Choosing operators to bound an ionization energy: the π electrons of cis-difluorodiazene with its N2–N3–F4 angle at 140°

cis-difluorodiazene (F₂N₂, SMILES F/N=N\F, with its heavy atoms numbered from the left), with its N2–N3–F4 angle set to 140°. Bond lengths in Å: N2–N3 1.16. We keep 6 electrons in 4 localized RHF/6-31G orbitals, and freeze the other 26. Filled in the mean field: 1 = p(F4), 2 = p(F1), 3 = π(N2–N3). Empty: 4 = π*(N2–N3).

Let a_p and b_p remove an up and a down electron from orbital p, and E_pq = a_p†a_q + b_p†b_q. Then H = Σ h_pq E_pq + ½ Σ (pq|rs) (E_pq E_rs − δ_qr E_ps) is defined by these rounded integrals, with h_pq = h_qp and (pq|rs) = (qp|rs) = (rs|pq). Any others are set to zero. That can drop small repulsion integrals, apart from their mean field, which we add to h. With that and the rounding, this H is only a model of the active space. Energies are in millihartree.
h11 = −2539, h22 = −2525, h33 = −2343, h44 = −1995, h12 = 6, h13 = −52, h14 = −17, h23 = −54, h24 = 17, h34 = 11
(11|11) = 895, (11|22) = 177, (11|33) = 278, (11|44) = 302, (22|22) = 890, (22|33) = 287, (22|44) = 305, (33|33) = 556, (33|44) = 561, (44|44) = 585
(13|13) = 4, (14|14) = 21, (23|23) = 4, (24|24) = 21, (34|34) = 182
(11|12) = 6, (11|13) = 4, (11|14) = 97, (11|23) = −9, (11|24) = 16, (11|34) = −66, (22|12) = 6, (22|13) = −8, (22|14) = −16, (22|23) = 3, (22|24) = −95, (22|34) = 59, (33|12) = −5, (33|13) = −3, (33|14) = −36, (33|23) = −2, (33|24) = 35, (33|34) = 3, (44|12) = −5, (44|13) = −2, (44|14) = −35, (44|23) = −3, (44|24) = 35
(12|14) = 2, (12|24) = −2, (13|23) = −3, (13|34) = −24, (14|24) = −2, (14|34) = −9, (23|34) = 24, (24|34) = −9

Let E₁ be the lowest energy of this finite-basis H for 6 electrons with total spin 0 (sector 1), and E₂ that for 5 electrons with total spin 1/2 (sector 2), in the same orbitals. To bound E₂ − E₁ we need both energies from both sides. ⟨H⟩ is linear in the moments γ_pq = ⟨E_pq⟩ and Γ(pq|rs) = ⟨E_pq E_rs⟩ − δ_qr γ_ps, the spin-free one- and two-electron reduced density matrices (RDMs). As H is real, we can take the state to be real, with γ_pq = γ_qp and Γ(pq|rs) = Γ(rs|pq) = Γ(qp|sr). Minimizing ⟨H⟩ over all values of the moments that meet a chosen set of necessary conditions is a semidefinite program, and gives a lower bound (the variational 2-RDM method, or bootstrap).

Our operators are the excitations E_pq, the triplet excitations M_pq = √6 b_p†a_q, the singlet pairs S_pq = b_q a_p + b_p a_q, the triplet pairs T_pq = √6 a_q a_p, the hole pairs S† and T†, and c_p = √2 a_p and c†. The square roots only clear fractions. Averaging a state over all directions of its spin leaves γ and Γ unchanged, so we always do so, for trial states too. Then γ and Γ determine the averages of our operators' products. Normal ordering gives
⟨E_pq†E_rs⟩ = δ_pr γ_qs + Γ(qp|rs)
⟨M_pq†M_rs⟩ = 3δ_pr γ_qs − Γ(qp|rs) − 2Γ(qs|rp)
⟨S_pq†S_rs⟩ = Γ(pr|qs) + Γ(ps|qr)
⟨T_pq†T_rs⟩ = Γ(pr|qs) − Γ(ps|qr)
For holes, add 2δ_pq w_rs + 2δ_rs w_pq − δ_ps w_rq − δ_rq w_ps to each Γ(pq|rs), where w = δ − γ.

The N-representability conditions that we impose are:
- Sum rules, two for the number of electrons and one for the total spin: in sector 1, Σ γ_pp = 6, Σ_r Γ(pq|rr) = 5γ_pq and Σ_r Γ(pr|rq) = −γ_pq, and in sector 2, Σ γ_pp = 5, Σ_r Γ(pq|rr) = 4γ_pq and Σ Γ(pq|qp) = −4.
- Box bounds: 0 ≤ γ_pp ≤ 2, 0 ≤ Γ(pp|qq) ≤ 4, and any other γ is within ±1 and Γ within ±2.
- ⟨A†A⟩ ≥ 0 for each single operator A above.
- The square O†O has ⟨O†O⟩ ≥ 0 for every real combination O of the operators in a chosen basis, so that their moment matrix ⟨A†B⟩ is positive semidefinite. It has a block for each type of operator, and the constant 1 counts as type E. Complete blocks give the P (S, T), Q (S†, T†) and G (E, M) conditions. With only two holes, as in sector 1, Q alone would already be exact.

This H is small enough to diagonalize, so we do that first. To make a trial state for each sector, we take the main kets of its exact lowest state, and optimize and round their amplitudes. Each trial state, which we don't normalize, gives an upper bound. In its kets, pq creates the singlet pair a_p†b_q† + a_q†b_p†, pp creates a_p†b_p†, and a lone p creates a_p†.
ψ₁ = 200|11 22 33⟩ − 43|11 22 44⟩ − 5|11 23 44⟩ − 4|13 22 44⟩ − 2|11 33 44⟩ − 2|22 33 44⟩
Its energy is U₁ ≈ −9561.774, and its correlation energy, counted from its first ket, is 41. The orbitals hold 2.00, 2.00, 1.91 and 0.09 electrons.

ψ₂ = 50|11 22 3⟩ − 38|11 33 2⟩ − 30|22 33 1⟩ + 6|11 44 2⟩ + 5|22 44 1⟩ + 4|11 24 3⟩ − 4|14 22 3⟩ + 3|11 33 4⟩ + 2|14 33 2⟩ − 2|22 33 4⟩ − |11 44 3⟩ − |22 44 3⟩
Its energy is U₂ ≈ −8957.200, and its correlation energy, counted from the determinant of its most occupied natural orbitals, is 23. The orbitals hold 1.80, 1.69, 1.46 and 0.04 electrons, each rounded separately. We also solve each sector with complete blocks beforehand, and use those bounds and the exact energies to decide when to stop.

Each sector's gap is its U minus its lower bound, a gain is a rise of that bound, and the window on E₂ − E₁ is the sum of the two gaps. We use one basis for both sectors. We start with the operators that act only within orbitals {1, 2} or {3, 4}:
Complete blocks: c, c†
Block E: 1, E11, E12, E21, E22, E33, E34, E43, E44
Block M: M11, M12, M21, M22, M33, M34, M43, M44
Block S: all but S13, S14, S23 and S24
Block S†: all but S13†, S14†, S23† and S24†
Block T: T12, T34
Block T†: T12†, T34†
The bounds are then −11435 and −10944.

At each step we look for single operators or groups of up to three that would rule out either sector's minimizer, and shortlist them by cheap estimates that use the trial states. We try each candidate by solving both sectors again, and keep the one that narrows the window most per operator. Those that we show or work through are picked afterwards: the winner, the best for each sector alone, and a sample that favours the better ones. We give each with the lowest eigenvalue that its block would have at each sector's minimizer. It can gain only where that is negative. Choices are made before rounding, and ties or very near ties are broken arbitrarily. Gains, losses and computed bounds follow from the rounded gaps, so a very small gain or loss shows as zero. Moments, matrix entries, weights and other diagnostics are each rounded from unrounded values, so they can disagree in the last digits, or show as zero when small. Numbers are computed in floating point unless they are called proved. Proved bounds are rounded outwards, and their differences come from the printed numbers. By the minimizer we mean the optimal moments, taken near their analytic centre if they aren't unique.

The dual solution is a certificate: it writes ⟨H⟩ as the bound plus nonnegative terms, such as weighted squares. A term's slack is its value in ψ, so the slacks add up to the gap and show where the bound, or ψ, falls short. In a tight certificate, an operator's square can therefore have a large weight only if the operator nearly annihilates ψ. A certificate's split into squares isn't unique, so squares that we quote in different places can come from different splits.

Step 1. The gaps are 1873 and 1987. We try 20 candidates, and show 9.
The minimizer in sector 1 has Γ(11|14) = −2 (0.00 in ψ₁; coefficient 194 in ⟨H⟩, counting every term with this moment), γ11 = 1.97, γ14 = 0.23, γ44 = 0.14, Γ(11|11) = 1.94, Γ(11|44) = 0.25 and Γ(14|41) = −0.08. For O = M11 − M14,
⟨O†O⟩ = [3γ11 − 3Γ(11|11)] + [3γ44 − 2Γ(11|44) − Γ(14|41)] − 2[3γ14 − 3Γ(11|14)] = 0.09 + 0.00 − 13.38 = −13.29, against less than 0.1 in ψ₁.
add | eigenvalue in sector 1 | in sector 2 | gain in sector 1 | in sector 2
E14 | −5.0 | −5.2 | 762 | 670
E32 | −5.2 | −4.4 | 227 | 237
E41 | −4.4 | −4.9 | 644 | 577
M13 | −13 | −12 | 259 | 216
M14 | −15 | −14 | 758 | 705
M42 | −12 | −12 | 584 | 487
S14 | −7.0 | −7.7 | 533 | 526
S14† | −8.2 | −8.2 | 692 | 688
S24† | −9.1 | −8.8 | 694 | 684
We keep M14, which moves an electron from π*(N2–N3) to p(F4) and flips its spin. To see why M14 and M43 go together, note that M14|13 22 44⟩ = M43|11 22 33⟩. These kets have amplitudes −4 and 200 in ψ₁, so they cancel in M14 + 0.02 M43. Its square averages to 0.00057 in ψ₁, against 0.0029 for M14 alone. The new certificate in sector 1 has M14 in the square of M14 − 0.58 M11 + 0.1 M33 + 0.04 M43 + …, with weight 76, and its cross terms with M14 supply −29 of the coefficient −48 of Γ(13|34) in ⟨H⟩.

Step 2. The gaps are 1115 and 1282. We try 19 candidates, and show 7.
Sector 2. The off-diagonal moments that lower the minimizer's energy most, relative to ψ₂, are Γ(22|24) = 2 (0.09 in ψ₂; coefficient −190 in ⟨H⟩), Γ(14|33) = 2 (−0.12 in ψ₂; coefficient −72 in ⟨H⟩) and Γ(24|33) = −2 (0.06 in ψ₂; coefficient 70 in ⟨H⟩).
The minimizer in sector 2 has Γ(22|24) = 2 (0.09 in ψ₂; coefficient −190 in ⟨H⟩), γ24 = −0.67 (0.07 in ψ₂; coefficient 34 in ⟨H⟩), γ22 = 1.61, γ44 = 0.36, Γ(22|22) = 1.22, Γ(22|44) = 0.72 and Γ(24|42) = −0.36. For O = M24 + 0.9 M22,
⟨O†O⟩ = [3γ44 − 2Γ(22|44) − Γ(24|42)] + 0.81[3γ22 − 3Γ(22|22)] + 1.8[3γ24 − 3Γ(22|24)] = 0.00 + 0.95 − 14.42 = −13.47, against 0.6 in ψ₂.
add | eigenvalue 1 | eigenvalue 2 | gain 1 | gain 2
E13 | −4.2 | −2.9 | 209 | 142
E24 | −4.4 | −4.6 | 785 | 724
M24 | −14 | −15 | 753 | 791
M31 | −11 | −9.5 | 212 | 176
M42 | −11 | −12 | 569 | 554
S24 | −6.2 | −7.5 | 510 | 553
S24† | −7.4 | −7.9 | 758 | 753
We keep M24, which moves an electron from π*(N2–N3) to p(F1) and flips its spin. Since M24 takes an electron from the nearly empty π*(N2–N3), it nearly annihilates ψ₂, and its square averages to only 0.031 there. The new certificate in sector 2 has M24 in the square of M24 + 0.5 M22 − 0.15 M33 − 0.08 M21 + …, with weight 79, and its cross terms with M24 supply all of the coefficient 48 of Γ(23|34) in ⟨H⟩.

Step 3. The gaps are 362 and 491. We try 22 candidates, and show 6.
Sector 1. Terms with most slack, taking at most one from each block: 48(2 − Γ(13|43)) has 96; 48(2 + Γ(23|43)) has 96; 19(2 − Γ(14|43)) has 38.
Sector 1. Off the diagonal, the energy is lowered most by Γ(13|43) = 2 (0.00 in ψ₁; coefficient −48 in ⟨H⟩), Γ(23|43) = −2 (0.00 in ψ₁; coefficient 48 in ⟨H⟩), Γ(24|43) = 2 (−0.01 in ψ₁; coefficient −18 in ⟨H⟩) and Γ(14|43) = 2 (−0.01 in ψ₁; coefficient −18 in ⟨H⟩).
The minimizer in sector 1 has Γ(11|13) = −2 (0.01 in ψ₁; coefficient 8 in ⟨H⟩), γ11 = 2.00, γ13 = 0.02, γ33 = 1.91, Γ(11|11) = 1.99, Γ(11|33) = 3.81 and Γ(13|31) = −1.90. For O = M11 − M13,
⟨O†O⟩ = [3γ11 − 3Γ(11|11)] + [3γ33 − 2Γ(11|33) − Γ(13|31)] − 2[3γ13 − 3Γ(11|13)] = 0.03 + 0.01 − 12.12 = −12.08, against less than 0.1 in ψ₁.
add | eigenvalue 1 | eigenvalue 2 | gain 1 | gain 2
E13 | −3.8 | −3.4 | 192 | 149
M13 | −10 | −11 | 196 | 163
M23 | −10 | −10 | 188 | 148
S24† | −4.1 | −4.1 | 130 | 151
T14, T24 | −4.1 | −3.8 | 70 | 48
T14† | −3.0 | −3.1 | 38 | 38
We keep M13, which moves an electron from π(N2–N3) to p(F4) and flips its spin. Since M13 puts an electron into the nearly full p(F4), it nearly annihilates ψ₁, and its square averages to only 0.0006 there. The new certificate in sector 1 has M13 in the square of M11 + 0.81 M33 − 0.67 M13 − 0.67 M34 + …, with weight 18, and its cross terms with M13 supply all of the coefficient −48 of Γ(13|43) in ⟨H⟩.

Step 4. The gaps are 165.6 and 328. We try 17 candidates, and show 6.
Sector 1. Off the diagonal, the energy is lowered most by Γ(23|43) = −2 (0.00 in ψ₁; coefficient 48 in ⟨H⟩), Γ(24|43) = 1.97 (−0.01 in ψ₁; coefficient −18 in ⟨H⟩), Γ(11|23) = 1.02 (0.02 in ψ₁; coefficient −18 in ⟨H⟩) and Γ(22|23) = −1.99 (0.01 in ψ₁; coefficient 6 in ⟨H⟩).
The minimizer in sector 2 has Γ(24|43) = 2 (0.00 in ψ₂; coefficient −18 in ⟨H⟩), γ44 = 0.50, Γ(24|42) = −0.50 and Γ(34|43) = −0.11. For O = E24 − 0.9 E34,
⟨O†O⟩ = [γ44 + Γ(24|42)] + 0.81[γ44 + Γ(34|43)] − 1.8Γ(24|43) = 0.00 + 0.32 − 3.60 = −3.28, against 0.05 in ψ₂.
add | eigenvalue 1 | eigenvalue 2 | gain 1 | gain 2
E23 | −3.6 | −3.2 | 163.9 | 151
E24 | −2.0 | −2.2 | 47.6 | 57
E32 | −3.4 | −3.3 | 160.2 | 127
M23 | −11 | −10 | 163.8 | 159
S24† | −4.1 | −4.1 | 143.8 | 153
T13† | −3.0 | −2.9 | 47.8 | 28
We keep M23, which moves an electron from π(N2–N3) to p(F1) and flips its spin. The new certificate in sector 1 has M23 in the square of M23 − 0.84 M13 − 0.83 M24 − 0.41 M34 + …, with weight 20, and its cross terms with M23 supply all of the coefficient 48 of Γ(23|43) in ⟨H⟩.

Step 5. The gaps are 1.811 and 168.6. We try 26 candidates, and show 11.
Sector 2. Slack in each block or other part of the certificate, leaving out any that rounds to zero: single operators 1, E 19, M 86, S 1, S† 26, c† 36.
Sector 2. Terms with most slack: the square of M44 − 0.74 M33 − 0.44 M22 − 0.35 M14 + … with weight 22 has 41; the square of c2† − 0.97 c1† + 0.68 c4† + 0.16 c3† with weight 34 has 24.
Sector 2. Off the diagonal, the energy is lowered most by Γ(22|24) = 0.89 (0.09 in ψ₂; coefficient −190 in ⟨H⟩), Γ(11|14) = −0.81 (−0.11 in ψ₂; coefficient 194 in ⟨H⟩) and Γ(34|34) = −0.54 (−0.15 in ψ₂; coefficient 182 in ⟨H⟩).
The minimizer in sector 1 has γ13 = 0.016 (0.009 in ψ₁; coefficient −104 in ⟨H⟩) and γ23 = 0.017 (0.011 in ψ₁; coefficient −108 in ⟨H⟩). For A = M33, B = M31 and C = M32,
⟨A†A⟩ = 3γ33 − 3Γ(33|33) = 0.001
⟨A†B⟩ = 3γ13 − 3Γ(13|33) = 0.045, ⟨B†B⟩ = 3γ11 − 2Γ(11|33) − Γ(13|31) = 0.28
⟨A†C⟩ = 3γ23 − 3Γ(23|33) = 0.049, ⟨B†C⟩ = 3γ12 − 2Γ(12|33) − Γ(13|32) = 0.00, ⟨C†C⟩ = 3γ22 − 2Γ(22|33) − Γ(23|32) = 0.28
So O = A − 0.2B − 0.2C has ⟨O†O⟩ = −0.014, against 0.0049 in ψ₁.
add | eigenvalue 1 | eigenvalue 2 | gain 1 | gain 2
E14, E24, E41 | −0.0049 | −2.2 | 0.612 | 91.2
E23 | −0.0036 | −0.88 | 0.406 | 30.2
E24 | −0.0011 | −1.4 | 0.073 | 41.5
M31 | −0.023 | −2.3 | 0.882 | 41.6
M31, M32 | −0.037 | −2.7 | 1.400 | 113.3
M32 | −0.024 | −2.7 | 0.934 | 49.8
S13†, S23† | −0.016 | −1.1 | 1.480 | 88.1
S23† | −0.011 | −1.0 | 0.904 | 51.0
S24† | −0.0039 | −1.0 | 0.257 | 40.2
T13† | −0.0063 | −1.5 | 0.206 | 19.4
T14† | −0.0058 | −1.3 | 0.201 | 9.6
We keep M31 and M32. The operator M31 + 1.7 M11 puts an electron into the combination of orbitals φ3 + 1.7φ1 (where φ_p is orbital p), which already holds 1.98 electrons. So its square averages to only 0.18 in ψ₂, against 1.6 for M31 alone. The new certificate in sector 2 has M31 in the square of M31 − 0.98 M14 + 0.84 M34 + 0.73 M11 + …, with weight 16, and its cross terms with M31 supply −53 of the coefficient −72 of Γ(14|33) in ⟨H⟩.

Step 6. The gaps are 0.411 and 55.3. We try 23 candidates, and show 6.
Sector 2. Slack by part: single operators 1, E 12, M 39, S 1, S† 2.
Sector 2. Terms with most slack: the square of M34 − 0.44 M32 + 0.42 M31 − 0.34 M43 + … with weight 38 has 20; the square of E34 + 0.35 E43 − 0.28 E11 + 0.24 E22 + … with weight 130 has 12.
The minimizer in sector 2 has Γ(22|24) = 0.42 (0.09 in ψ₂; coefficient −190 in ⟨H⟩), Γ(24|42) = −0.33 (−0.02 in ψ₂; coefficient 21 in ⟨H⟩), Γ(22|22) = 1.10 and Γ(22|44) = 0.44. For O = S24 − 0.4 S22,
⟨O†O⟩ = [Γ(22|44) + Γ(24|42)] + 0.32Γ(22|22) − 1.6Γ(22|24) = 0.11 + 0.35 − 0.67 = −0.21, against 0.33 in ψ₂.
add | eigenvalue 1 | eigenvalue 2 | gain 1 | gain 2
E14, E41, E42 | −0.0030 | −0.23 | 0.301 | 11.6
E41 | −0.00074 | −0.010 | 0.039 | 0.7
E41, E42 | −0.0019 | −0.036 | 0.264 | 2.2
M42 | −0.0057 | −0.32 | 0.197 | 4.9
S24 | 0.0024 | −0.19 | 0.000 | 1.7
S24† | −0.0019 | −0.40 | 0.087 | 15.6
We keep S24†, which puts a singlet pair into p(F1) and π*(N2–N3). The operator S24† + 0.7 S34† puts an electron into the combination of orbitals φ2 + 0.7φ3, which already holds 1.97 electrons. So its square averages to only 0.015 in ψ₂, against 0.30 for S24† alone. The new certificate in sector 2 has S24† in the square of S22† − 0.46 S24† − 0.3 S12† − 0.18 S34† + …, with weight 86, and its cross terms with S24† supply −160 of the coefficient −190 of Γ(22|24) in ⟨H⟩.

Step 7. The gaps are 0.324 and 39.7. We try 25 candidates, and show 9.
Sector 2. Slack by part: single operators 0.5, E 9.4, M 27.2, S 0.8, S† 1.8.
The minimizer in sector 2 has Γ(11|14) = −0.270 (−0.11 in ψ₂; coefficient 194 in ⟨H⟩), Γ(11|11) = 1.42 (1.61 in ψ₂), γ11 = 1.707, γ14 = −0.152, γ44 = 0.19, Γ(11|44) = 0.23 and Γ(14|41) = −0.19. For O = S11† + 0.7 S14†,
⟨O†O⟩ = [4 − 4γ11 + 2Γ(11|11)] + 0.49[2 − γ11 − γ44 + Γ(11|44) + Γ(14|41)] + 1.4[2Γ(11|14) − 2γ14] = 0.01 + 0.07 − 0.33 = −0.25, against 0.062 in ψ₂.
add | eigenvalue 1 | eigenvalue 2 | gain 1 | gain 2
E13, E24, E31 | −0.00086 | −0.22 | 0.028 | 8.0
E13, E31, E32 | −0.00055 | −0.22 | 0.031 | 3.9
E32 | −0.00033 | −0.10 | 0.014 | 1.2
E41 | −0.00043 | −0.018 | 0.023 | 1.5
M41, M42 | −0.0080 | −0.27 | 0.298 | 9.2
S23 | 0.0034 | −0.26 | 0.000 | 2.1
S14† | −0.0013 | −0.22 | 0.049 | 10.2
S23† | −0.0026 | −0.12 | 0.159 | 2.8
T23† | −0.00018 | −0.35 | 0.002 | 2.9
We keep S14†, which puts a singlet pair into p(F4) and π*(N2–N3). The operator S14† − 0.8 S24† puts an electron into the combination of orbitals φ1 − 0.8φ2, which already holds 1.98 electrons. So its square averages to only 0.042 in ψ₂, against 0.20 for S14† alone. The new certificate in sector 2 has S14† in the square of S11† + 0.55 S14† − 0.48 S22† − 0.2 S24† + …, with weight 73, and its cross terms with S14† supply 160 of the coefficient 194 of Γ(11|14) in ⟨H⟩.

Step 8. The gaps are 0.275 and 29.49. We try 24 candidates, and show 10.
The minimizer in sector 2 has Γ(13|33) = 0.23 (0.30 in ψ₂; coefficient −6 in ⟨H⟩) and Γ(11|33) = 2.43 (2.55 in ψ₂). For A = S13†, B = S33† and C = S34†,
⟨A†A⟩ = 2 − γ11 − γ33 + Γ(11|33) + Γ(13|31) = 0.07
⟨A†B⟩ = −2γ13 + 2Γ(13|33) = −0.16, ⟨B†B⟩ = 4 − 4γ33 + 2Γ(33|33) = 0.19
⟨A†C⟩ = −γ14 + Γ(13|34) + Γ(14|33) = 0.16, ⟨B†C⟩ = −2γ34 + 2Γ(33|34) = 0.00, ⟨C†C⟩ = 2 − γ33 − γ44 + Γ(33|44) + Γ(34|43) = 0.46
So O = A + 0.6B − 0.3C has ⟨O†O⟩ = −0.11, against 0.050 in ψ₂.
add | eigenvalue 1 | eigenvalue 2 | gain 1 | gain 2
E23 | −0.000027 | −0.11 | 0.000 | 2.17
E41, E42 | −0.0011 | −0.067 | 0.181 | 3.60
M41, M42 | −0.0073 | −0.23 | 0.249 | 7.85
S13 | 0.0033 | −0.18 | 0.000 | 2.76
S13, S23 | −0.0018 | −0.44 | 0.122 | 9.18
S23 | 0.0032 | −0.26 | 0.000 | 4.24
S13† | −0.0026 | −0.11 | 0.137 | 2.69
S23† | −0.0029 | −0.12 | 0.145 | 2.90
T14† | −0.00040 | −0.016 | 0.009 | 0.02
T23†, T24† | −0.0021 | −0.14 | 0.106 | 0.90
We keep S13 and S23.

Step 9. The gaps are 0.153 and 20.31. We try 24 candidates, and show 9.
Sector 1. Slack by part: E 0.057, M 0.044, S 0.030, S† 0.022.
Sector 1. Terms with most slack: the square of E22 + 0.53 E33 + 0.53 E44 − 3.06 + … with weight 91 has 0.057; the square of S44 + 0.22 S33 − 0.05 S23 − 0.05 S13 + … with weight 116 has 0.030.
Sector 2. Slack by part: E 5.0, M 12.0, S 1.3, S† 1.9, T† 0.1.
Sector 2. Terms with most slack: the square of M34 − 0.2 M43 + 0.17 M31 − 0.17 M32 + … with weight 62 has 6; the square of E34 − 0.39 E11 + 0.34 E22 + 0.23 E43 + … with weight 120 has 5; the square of S11† − 0.98 S12† + 0.81 S24† − 0.65 S14† + … with weight 25 has 1.4.
The minimizer in sector 2 has Γ(11|23) = 0.828 (0.76 in ψ₂; coefficient −18 in ⟨H⟩), Γ(23|33) = 0.28 (0.38 in ψ₂; coefficient −4 in ⟨H⟩), γ11 = 1.77, γ33 = 1.440, Γ(11|11) = 1.55, Γ(11|33) = 2.46, Γ(23|32) = −1.169 and Γ(33|33) = 0.99. For O = E23 − 0.6 E11 + 0.4 E33,
⟨O†O⟩ = [γ33 + Γ(23|32)] + 0.36[γ11 + Γ(11|11)] + 0.16[γ33 + Γ(33|33)] − 1.2Γ(11|23) + 0.8Γ(23|33) − 0.48Γ(11|33) = 0.271 + 1.195 + 0.389 − 0.994 + 0.224 − 1.181 = −0.096, against 0.086 in ψ₂.
add | eigenvalue 1 | eigenvalue 2 | gain 1 | gain 2
E23 | −0.00012 | −0.17 | 0.006 | 5.50
E41 | −0.00037 | −0.00033 | 0.027 | 0.03
E41, E42 | −0.0011 | −0.00038 | 0.101 | 0.03
M41, M42 | −0.0025 | −0.11 | 0.127 | 2.94
S13† | −0.00084 | −0.13 | 0.064 | 2.92
S23† | −0.00079 | −0.14 | 0.059 | 3.20
T13†, T14† | −0.0022 | −0.23 | 0.111 | 3.23
T14† | −0.00026 | −0.038 | 0.003 | 0.16
T23† | −0.00026 | −0.19 | 0.003 | 1.94
We keep E23, which moves an electron from π(N2–N3) to p(F1). The new certificate in sector 2 has E23 in the square of E11 − 0.79 E23 − 0.17 E43 − 2 + …, with weight 45, and its cross terms with E23 supply 12 of the coefficient 48 of Γ(23|34) in ⟨H⟩.

Step 10. The gaps are 0.147 and 14.81. We try 25 candidates, and show 10.
Sector 2. Slack by part: single operators 0.1, E 4.7, M 6.9, S 1.3, S† 1.8.
Sector 2. Terms with most slack: the square of E34 − 0.45 E11 + 0.25 E22 + 0.2 E23 + … with weight 134 has 4.1; the square of M34 + 0.32 M24 − 0.17 M43 + 0.17 M14 + … with weight 65 has 3.9.
The minimizer in sector 2 has Γ(13|22) = 0.65 (0.60 in ψ₂; coefficient −16 in ⟨H⟩) and Γ(22|44) = 0.13 (0.06 in ψ₂). For A = E13, B = E22, C = E44 and D = E33,
⟨A†A⟩ = γ33 + Γ(13|31) = 0.171
⟨A†B⟩ = Γ(13|22) = 0.651, ⟨B†B⟩ = γ22 + Γ(22|22) = 3.10
⟨A†C⟩ = Γ(13|44) = −0.035, ⟨B†C⟩ = Γ(22|44) = 0.13, ⟨C†C⟩ = γ44 + Γ(44|44) = 0.14
⟨A†D⟩ = Γ(13|33) = 0.26, ⟨B†D⟩ = Γ(22|33) = 2.30, ⟨C†D⟩ = Γ(33|44) = 0.01, ⟨D†D⟩ = γ33 + Γ(33|33) = 2.43
So O = A − 0.5B + 0.5C + 0.3D has ⟨O†O⟩ = −0.082, against 0.051 in ψ₂.
add | eigenvalue 1 | eigenvalue 2 | gain 1 | gain 2
E13 | −0.000078 | −0.089 | 0.005 | 2.76
E24 | −0.00092 | −0.075 | 0.082 | 1.71
E31 | −0.00025 | −0.052 | 0.013 | 1.74
M41, M42 | −0.0023 | −0.087 | 0.121 | 2.73
S13† | −0.00092 | −0.093 | 0.058 | 2.55
T13, T14 | 0.0057 | −0.061 | 0.000 | 0.68
T13, T14, T23 | 0.0057 | −0.067 | 0.000 | 0.82
T13, T14, T24 | 0.0019 | −0.068 | 0.000 | 1.00
T23† | −0.00014 | −0.12 | 0.001 | 1.57
T24† | −0.00016 | −0.023 | 0.000 | 0.12
We keep E13, which moves an electron from π(N2–N3) to p(F4). The new certificate in sector 2 has E13 in the square of E34 − 0.91 E13 + 0.22 E43 − 1.58 + …, with weight 36, and its cross terms with E13 supply −14 of the coefficient −48 of Γ(13|34) in ⟨H⟩.

Step 11. The gaps are 0.142 and 12.05. We try 23 candidates, and show 10.
The minimizer in sector 2 has Γ(23|42) = 0.129 (0.06 in ψ₂; coefficient 0 in ⟨H⟩), Γ(24|42) = −0.069 (−0.02 in ψ₂; coefficient 21 in ⟨H⟩), γ33 = 1.47, γ34 = 0.005, γ44 = 0.070 and Γ(23|32) = −1.15. For O = E24 − 0.4 E23,
⟨O†O⟩ = [γ44 + Γ(24|42)] + 0.16[γ33 + Γ(23|32)] − 0.8[γ34 + Γ(23|42)] = 0.001 + 0.051 − 0.107 = −0.055, against 0.018 in ψ₂.
add | eigenvalue 1 | eigenvalue 2 | gain 1 | gain 2
E14 | −0.00090 | −0.056 | 0.078 | 0.96
E24 | −0.00088 | −0.062 | 0.077 | 0.83
E41 | −0.00029 | −0.00023 | 0.025 | 0.02
M41 | −0.00083 | −0.065 | 0.028 | 0.69
M41, M42 | −0.0021 | −0.10 | 0.116 | 2.11
S13†, S23† | −0.0010 | −0.073 | 0.101 | 1.81
T13†, T14†, T24† | −0.0019 | −0.043 | 0.101 | 0.44
T14† | −0.00017 | −0.0092 | 0.000 | 0.03
T23†, T24† | −0.0019 | −0.021 | 0.101 | 0.10
T24† | −0.00014 | −0.00040 | 0.000 | 0.00
We keep M41 and M42.

Step 12. The gaps are 0.026 and 9.94. We try 18 candidates, and show 7.
Sector 1. Terms with most slack: the square of M34 − 0.88 M14 − 0.54 M23 + 0.51 M33 + … with weight 43 has 0.009; the square of S22† + 0.69 S11† − 0.43 S24† + 0.34 S33† + … with weight 126 has 0.007.
The minimizer in sector 2 has Γ(11|22) = 2.93 (2.99 in ψ₂) and Γ(12|21) = −1.464 (−1.497 in ψ₂; coefficient 0 in ⟨H⟩). For A = T12†, B = T13† and C = T34†,
⟨A†A⟩ = 6 − 3γ11 − 3γ22 + Γ(11|22) − Γ(12|21) = 0.0001
⟨A†B⟩ = −3γ23 + Γ(11|23) − Γ(12|31) = 0.0035, ⟨B†B⟩ = 6 − 3γ11 − 3γ33 + Γ(11|33) − Γ(13|31) = 0.039
⟨A†C⟩ = Γ(13|24) − Γ(14|23) = 0.009, ⟨B†C⟩ = 3γ14 + Γ(13|34) − Γ(14|33) = −0.198, ⟨C†C⟩ = 6 − 3γ33 − 3γ44 + Γ(33|44) − Γ(34|43) = 1.44
So O = A − 0.3B − 0.05C has ⟨O†O⟩ = −0.0017, against 0.0018 in ψ₂.
add | eigenvalue 1 | eigenvalue 2 | gain 1 | gain 2
E14, E24, E41 | 0 | −0.047 | 0.000 | 2.08
E24 | 0 | −0.028 | 0.000 | 0.45
E31 | 0 | −0.0024 | 0.000 | 0.05
E32 | 0 | −0.0032 | 0.000 | 0.10
E41 | 0 | −0.0011 | 0.000 | 0.09
T13† | 0 | −0.0017 | 0.000 | 0.00
T24† | 0 | −0.0070 | 0.000 | 0.00
We keep E14, E24 and E41.

Step 13. The gaps are 0.026 and 7.86. We try 15 candidates, and show 5.
Sector 2. Terms with most slack: the square of E34 − 0.28 E11 − 0.23 E13 + 0.22 + … with weight 199 has 3.2; the square of M34 + 0.79 M24 + 0.52 M14 − 0.2 M13 + … with weight 34 has 1.0.
The minimizer in sector 2 has Γ(11|22) = 2.95 (2.99 in ψ₂) and Γ(14|22) = −0.182 (−0.163 in ψ₂; coefficient −32 in ⟨H⟩). For A = S13†, B = S12†, C = S24† and D = S34†,
⟨A†A⟩ = 2 − γ11 − γ33 + Γ(11|33) + Γ(13|31) = 0.018
⟨A†B⟩ = −γ23 + Γ(11|23) + Γ(12|31) = 0.009, ⟨B†B⟩ = 2 − γ11 − γ22 + Γ(11|22) + Γ(12|21) = 0.004
⟨A†C⟩ = Γ(12|34) + Γ(14|32) = −0.028, ⟨B†C⟩ = −γ14 + Γ(12|24) + Γ(14|22) = −0.005, ⟨C†C⟩ = 2 − γ22 − γ44 + Γ(22|44) + Γ(24|42) = 0.311
⟨A†D⟩ = −γ14 + Γ(13|34) + Γ(14|33) = 0.065, ⟨B†D⟩ = Γ(13|24) + Γ(14|23) = −0.002, ⟨C†D⟩ = −γ23 + Γ(23|44) + Γ(24|43) = −0.381, ⟨D†D⟩ = 2 − γ33 − γ44 + Γ(33|44) + Γ(34|43) = 0.486
So O = A − 0.8B − 0.8C − 0.7D has ⟨O†O⟩ = −0.038, against 0.0016 in ψ₂.
add | eigenvalue 1 | eigenvalue 2 | gain 1 | gain 2
E42 | 0 | −0.0035 | 0.000 | 0.26
S24 | 0.0001 | −0.00029 | 0.000 | 0.01
S13† | 0 | −0.020 | 0.000 | 0.73
S23† | 0 | −0.026 | 0.000 | 0.72
T14†, T23† | 0 | −0.0069 | 0.000 | 0.02
We keep S13†, which puts a singlet pair into p(F4) and π(N2–N3).

Step 14. The gaps are 0.026 and 7.13. We try 13 candidates, and show 7.
The minimizer in sector 2 has Γ(22|22) = 1.357 (1.387 in ψ₂) and γ24 = 0.093 (0.068 in ψ₂; coefficient 34 in ⟨H⟩). For A = S23†, B = S22†, C = S14† and D = S34†,
⟨A†A⟩ = 2 − γ22 − γ33 + Γ(22|33) + Γ(23|32) = 0.011
⟨A†B⟩ = −2γ23 + 2Γ(22|23) = −0.001, ⟨B†B⟩ = 4 − 4γ22 + 2Γ(22|22) = 0.013
⟨A†C⟩ = Γ(12|43) + Γ(13|42) = 0.013, ⟨B†C⟩ = 2Γ(12|42) = 0.043, ⟨C†C⟩ = 2 − γ11 − γ44 + Γ(11|44) + Γ(14|41) = 0.207
⟨A†D⟩ = −γ24 + Γ(23|34) + Γ(24|33) = −0.047, ⟨B†D⟩ = 2Γ(23|24) = −0.074, ⟨C†D⟩ = −γ13 + Γ(13|44) + Γ(14|43) = −0.306, ⟨D†D⟩ = 2 − γ33 − γ44 + Γ(33|44) + Γ(34|43) = 0.483
So O = A + 0.8B + 0.7C + 0.6D has ⟨O†O⟩ = −0.025, against 0.0011 in ψ₂.
add | eigenvalue 1 | eigenvalue 2 | gain 1 | gain 2
E42 | 0 | −0.0042 | 0.000 | 0.33
S14 | 0.0001 | −0.000019 | 0.000 | 0.00
S24 | 0.0001 | −0.000007 | 0.000 | 0.00
S23† | 0 | −0.013 | 0.000 | 0.37
T13† | 0 | −0.0057 | 0.000 | 0.07
T13†, T14† | 0 | −0.025 | 0.000 | 0.39
T14† | 0 | −0.016 | 0.000 | 0.07
We keep S23†, which puts a singlet pair into p(F1) and π(N2–N3). The new certificate in sector 2 has S23† in the square of S34† + 0.61 S14† + 0.61 S22† + 0.35 S23† + 0.04 S33† + …, with weight 51, and its cross terms with S23† supply −46 of the coefficient −108 of γ23 in ⟨H⟩.

With 19 operators added, the gaps are 0.026 and 6.76. We stop here, because little is left to gain in this way. Complete blocks would leave 0.026 and 5.74. This is what each of the earlier choices is now worth:
operators | loss in sector 1 if removed | in sector 2
M14 | 0.000 | 1.29
M24 | 0.000 | 1.63
M13 | 0.000 | 0.07
M23 | 0.000 | 0.02
M31, M32 | 0.000 | 0.56
S24† | 0.000 | 3.88
S14† | 0.000 | 3.20
S13, S23 | 0.000 | 7.11
E23 | 0.000 | 0.48
E13 | 0.000 | 0.37
M41, M42 | 0.000 | 0.18
E14, E24, E41 | 0.000 | 2.23
S13† | 0.000 | 0.38

The sum-of-squares certificate for the conditions that we chose, rounded to rational numbers and verified in exact arithmetic, proves E₁ ≥ −9561.801. These are some of its main squares:
weight | operator | slack
163 | S23† + 0.16 S33† + 0.14 S12† + 0.1 S13† + … | 0.0003
67 | M24 − 0.56 M23 − 0.16 M34 + 0.14 M22 + … | 0.003
47 | M34 + 0.37 M22 − 0.35 M11 − 0.22 M43 + … | 0.003
30 | E24 + 0.48 E34 + 0.26 E13 − 0.24 E23 + … | 0.001
Note that M34|11 22 44⟩ = −M43|11 22 33⟩. These kets have amplitudes −43 and 200 in ψ₁, so they cancel in M34 − 0.21 M43. Its square averages to 0.0060 in ψ₁, against 0.27 for M34 alone.

The sum-of-squares certificate for the conditions that we chose, rounded to rational numbers and verified in exact arithmetic, proves E₂ ≥ −8963.96. These are some of its main squares:
weight | operator | slack
176 | E34 − 0.31 E11 − 0.15 E24 + 0.35 + … | 2.9
62 | S34† + 0.71 S24† + 0.61 S14† − 0.34 S13† + … | 0.1
61 | S44 + 0.35 S33 − 0.25 S34 − 0.2 S23 + … | 0.9
31 | M34 + 0.75 M24 + 0.7 M14 − 0.22 M43 + … | 0.8

With the trial states, we have proved −9561.81 ≤ E₁ ≤ −9561.77 and −8963.96 ≤ E₂ ≤ −8957.19, and so 597.81 ≤ E₂ − E₁ ≤ 604.62. In particular, sector 1 is the lower. This holds for this rounded H, and is not a bound for the real molecule. Our earlier diagonalization gave E₂ − E₁ ≈ 603.78.